The Neumann gap of a pentomino

A B ·
C D E

With ∂ψ/∂n = 0 on the boundary of these 5 unit squares, the continuum −∇² has λ₁ = 0. Bound λ₂. Where is its eigenfunction steepest?

Bounds are rounded outwards (lower ones down, upper ones up). Widths come from the printed bounds.

Let m be the mean of ψ on a square. Over adjacent pairs, Σ(m − m′)² ≤ ∫|∇ψ|², and the variance within the squares is at most ∫|∇ψ|²/π². Adding the variances between and within them gives 1/λ₂ ≤ 1/a + 1/π², where a is the gap of the squares' graph Laplacian.

Dropping AC leaves a tree. Join every pair of squares by its path. By Cauchy–Schwarz, 5/a is at most the largest total length of the paths through one link.

link | smaller side | sizes | each side's summed distances to it | total length
BD | AB | 2, 3 | 1, 2 | 2×3 + 3×1 + 2×2 = 13
AB | A | 1, 4 | 0, 5 | 4 + 5 = 9
CD | C | 1, 4 | 0, 4 | 4 + 4 = 8
DE | E | 1, 4 | 0, 4 | 4 + 4 = 8

So a ≥ 5/13 and λ₂ ≥ 0.370. The full Laplacian has the diagonal (2, 2, 2, 3, 1). With 0.829 taken off it, the pivots are 1.17, 0.317, −1.98, 5.90, 0.0014. Only C's is negative, so a > 0.829 and λ₂ ≥ 0.764. From above, try a bilinear ψ with these corner values:

−13  −8  −4   ·
−12  −6   8  23
−11  −3  14  22

Summed from A to E, ∫|∇ψ|² = (196 + 880 + 322 + 1572 + 880)/6 = 1925/3, ∫ψ² = (3520 + 640 + 2464 + 1164 + 10528)/36 = 4579/9 and ∫ψ = −1/4. Without its mean, ψ gives λ₂ ≤ 1.27. On triangles of diameter h, Crouzeix–Raviart elements with Liu's correction, and conforming linear ones, give these lower and upper bounds:

h | edges | lower | upper | width/upper | time
1 | 35 | 0.93 | 1.25 | 26% | 7 ms
1/2 | 130 | 1.01 | 1.13 | 11% | 10 ms
1/4 | 500 | 1.044 | 1.083 | 3.6% | 30 ms
1/8 | 1960 | 1.055 | 1.070 | 1.4% | 90 ms (also bounding λ₃ to λ₆)

As the last mesh also gives λ₃ ≥ 2.51, the level is simple. An accurate trial state spends these percentages of its kinetic energy in each square, uncertified:

 5 17  ·
 9 43 26

B, D and E take 86% of it, on 60% of the area.